Effective mass along ∇x from the ground state's density, in a tetragonal lattice with space group P4̄

In the infinite continuum, H = −∇² + (∇²√ρ)/√ρ has ground state √ρ, where

ρ = 1 + 0.06 C₁ + 0.25 C₂ − 0.25 C₃ − 0.35 C₄
C₁ = cos x + cos y
C₂ = cos z
C₃ = cos x sin z − cos y sin z
C₄ = sin x sin y sin z

The coordinates are the phases of the reciprocal basis vectors, in which ∇² = ∂x² + ∂y² + 1.5∂z². For small k along ∇x the lowest band is φ|k|². Bound φ = m/m*, which is also a mean-field condensate's superfluid fraction at this density.

Bounds are rounded outwards (lower ones down, upper ones up). Percentages come from the printed numbers.

For periodic u, the state √ρ exp(iκ(x + u)) has energy κ²J, where J = ⟨ρ|∇(x + u)|²⟩ is a mean over the cell. The best u is exact to order κ², so φ = min J. Subdividing the cell proves 0.41 ≤ ρ ≤ 1.59, so φ ≥ 0.41. By Cauchy–Schwarz, any conserved current also gives a lower bound. A uniform one gives φ ≥ 1/⟨1/ρ⟩ ≥ 0.91, and straight streamlines (Leggett) the mean of each line's harmonic mean, φ ≥ 0.96. At fixed x, ρ averages to 1 + 0.06 cos x, so the best u(x) gives the harmonic mean of that, φ ≤ 0.999.

Any u has a residual r = ∇·ρ∇(x + u), and correcting it would lower J by exactly ⟨r (−∇·ρ∇)⁻¹ r⟩. Replacing ρ there by its extremes puts the minimum between J − R/0.41 and J − R/1.59, where R = ⟨r (−∇²)⁻¹ r⟩. These 37 waves are needed, with −∇²f = tf:

wave | t | mean square
f₁ = sin x | 1 | 1/2
f₂ = sin x sin z | 2.5 | 1/4
f₃ = sin(x + y) sin z | 3.5 | 1/4
f₄ = sin(x − y) sin z | 3.5 | 1/4
f₅ = sin y | 1 | 1/2
f₆ = sin(x + y) | 2 | 1/2
f₇ = sin(x − y) | 2 | 1/2
f₈ = sin x cos z | 2.5 | 1/4
f₉ = sin y sin z | 2.5 | 1/4
f₁₀ = sin 2x | 4 | 1/2
f₁₁ = sin 2y | 4 | 1/2
f₁₂ = sin(2x + y) | 5 | 1/2
f₁₃ = sin(2x − y) | 5 | 1/2
f₁₄ = sin(x + 2y) | 5 | 1/2
f₁₅ = sin(x − 2y) | 5 | 1/2
f₁₆ = sin 2x sin z | 5.5 | 1/4
f₁₇ = sin(2x + y) sin z | 6.5 | 1/4
f₁₈ = sin(2x − y) sin z | 6.5 | 1/4
f₁₉ = sin(x + 2y) sin z | 6.5 | 1/4
f₂₀ = sin(x − 2y) sin z | 6.5 | 1/4
f₂₁ = sin x sin 2z | 7 | 1/4
f₂₂ = sin x cos 2z | 7 | 1/4
f₂₃ = sin y cos 2z | 7 | 1/4
f₂₄ = sin(2x + 2y) | 8 | 1/2
f₂₅ = sin(2x − 2y) | 8 | 1/2
f₂₆ = sin(x + y) sin 2z | 8 | 1/4
f₂₇ = sin(x + y) cos 2z | 8 | 1/4
f₂₈ = sin(x − y) sin 2z | 8 | 1/4
f₂₉ = sin(x − y) cos 2z | 8 | 1/4
f₃₀ = sin 2x cos 2z | 10 | 1/4
f₃₁ = sin 2y cos 2z | 10 | 1/4
f₃₂ = sin(2x + y) cos 2z | 11 | 1/4
f₃₃ = sin(2x − y) cos 2z | 11 | 1/4
f₃₄ = sin(x + 2y) cos 2z | 11 | 1/4
f₃₅ = sin(x − 2y) cos 2z | 11 | 1/4
f₃₆ = sin(2x + 2y) cos 2z | 14 | 1/4
f₃₇ = sin(2x − 2y) cos 2z | 14 | 1/4

∇x·∇C₁ = −f₁, ∇x·∇C₂ = 0, ∇x·∇C₃ = −f₂ and ∇x·∇C₄ = 0.5 f₃ − 0.5 f₄. So u = 0 has r = −0.06 f₁ + 0.25 f₂ − 0.175 f₃ + 0.175 f₄ and R = 0.06²×(1/2)/1 + 0.25²×(1/4)/2.5 + 0.175²×(1/4)/3.5 + 0.175²×(1/4)/3.5 ≈ 0.01243, giving 0.969 ≤ φ ≤ 0.993. Next vary u in f₁, f₂, f₃ and f₄.

−∇·(C₁∇f₁) = (1/2) f₆ + (1/2) f₇ + f₁₀
−∇·(C₂∇f₁) = f₈
−∇·(C₃∇f₁) = −(1/2) f₃ − (1/2) f₄ + f₁₆
−∇·(C₄∇f₁) = −(1/2) f₁₇ + (1/2) f₁₈
−∇·(C₁∇f₂) = (5/4) f₃ + (5/4) f₄ + (7/4) f₁₆
−∇·(C₂∇f₂) = 2 f₂₁
−∇·(C₃∇f₂) = −(1/4) f₆ − (1/4) f₇ + (1/2) f₁₀ + f₂₇ + f₂₉ − (5/4) f₃₀
−∇·(C₄∇f₂) = −(1/4) f₁₂ + (1/4) f₁₃ − (3/4) f₂₃ + (5/8) f₃₂ − (5/8) f₃₃
−∇·(C₁∇f₃) = (5/4) f₂ + (5/4) f₉ + (9/4) f₁₇ + (9/4) f₁₉
−∇·(C₂∇f₃) = (5/2) f₂₆
−∇·(C₃∇f₃) = −(1/4) f₁ + (1/4) f₅ + (3/4) f₁₂ − (3/4) f₁₄ + f₂₂ − f₂₃ − (3/2) f₃₂ + (3/2) f₃₄
−∇·(C₄∇f₃) = (1/4) f₁₀ + (1/4) f₁₁ − (1/2) f₂₄ − (5/8) f₃₀ − (5/8) f₃₁ + (7/8) f₃₆
−∇·(C₁∇f₄) = (5/4) f₂ − (5/4) f₉ + (9/4) f₁₈ + (9/4) f₂₀
−∇·(C₂∇f₄) = (5/2) f₂₈
−∇·(C₃∇f₄) = −(1/4) f₁ − (1/4) f₅ + (3/4) f₁₃ − (3/4) f₁₅ + f₂₂ + f₂₃ − (3/2) f₃₃ + (3/2) f₃₅
−∇·(C₄∇f₄) = −(1/4) f₁₀ + (1/4) f₁₁ + (1/2) f₂₅ + (5/8) f₃₀ − (5/8) f₃₁ − (7/8) f₃₇

With coefficients c₁, c₂, c₃ and c₄, J = 1 + 0.06 c₁ − 0.125 c₂ + 0.0875 c₃ − 0.0875 c₄ + 0.5 c₁² + 0.0625 c₁c₃ + 0.0625 c₁c₄ + 0.625 c₂² + 0.0375 c₂c₃ + 0.0375 c₂c₄ + 0.875 c₃² + 0.875 c₄². Near its minimum, u = −0.06 f₁ + 0.1 f₂ − 0.05 f₃ + 0.05 f₄ has J ≈ 0.987575 and
r = −0.00625 f₅ − 0.00445 f₆ − 0.00445 f₇ + 0.015 f₈ + 0.0075 f₉ + 0.00735 f₁₀ − 0.018125 f₁₂ + 0.018125 f₁₃ + 0.009375 f₁₄ − 0.009375 f₁₅ − 0.0255 f₁₆ + 0.01725 f₁₇ − 0.01725 f₁₈ + 0.00675 f₁₉ − 0.00675 f₂₀ − 0.05 f₂₁ − 0.00125 f₂₃ + 0.00875 f₂₄ + 0.00875 f₂₅ + 0.03125 f₂₆ + 0.025 f₂₇ − 0.03125 f₂₈ + 0.025 f₂₉ − 0.009375 f₃₀ + 0.040625 f₃₂ − 0.040625 f₃₃ − 0.01875 f₃₄ + 0.01875 f₃₅ − 0.0153125 f₃₆ − 0.0153125 f₃₇.
Then R ≈ 0.000504 (its largest parts being 18% from f₂₁, 7.4% from f₃₂ and 7.4% from f₃₃), so 0.98634 ≤ φ ≤ 0.98726. The best u has the symmetry of ∇x·∇ρ, and all such waves up to a cutoff give:

symmetrized waves in u | J ≤ | φ ≥ | φ ≤ | width/(1 − φ) | time
12 with t ≤ 3.5 | 0.98752 | 0.98641 | 0.98724 | 6.4% | 0.8 ms
30 with t ≤ 6.5 | 0.98737 | 0.98659 | 0.98717 | 4.5% | 5 ms
66 with t ≤ 11 | 0.987045 | 0.986980 | 0.987028 | 0.37% | 2 ms
150 with t ≤ 19 | 0.9870184 | 0.9870090 | 0.9870160 | 0.054% | 7 ms
334 with t ≤ 33.5 | 0.98701415 | 0.98701356 | 0.98701400 | 0.0034% | 16 ms

So 1.01315685 ≤ m*/m ≤ 1.01315731. Second order in ρ − 1 gives 1 − 0.01243, which is provably too high, by about 4.3% of 1 − φ. Along ∇z, φ lies in [0.9402, 0.9403], so that direction is heavier.

Changing the modulation gives:

ρ | second order | certified φ
1 + 0.03 C₁ + 0.125 C₂ − 0.125 C₃ − 0.175 C₄ | 0.9969 | [0.9968, 0.9969]
1 + 0.25 C₂ − 0.25 C₃ − 0.35 C₄ | 0.9894 | [0.9889, 0.9890]
1 + 0.06 C₁ − 0.25 C₃ − 0.35 C₄ | 0.9876 | [0.9872, 0.9873]
1 + 0.06 C₁ + 0.25 C₂ − 0.35 C₄ | 0.9938 | [0.9936, 0.9937]
1 + 0.06 C₁ + 0.25 C₂ − 0.25 C₃ | 0.9920 | [0.9916, 0.9917]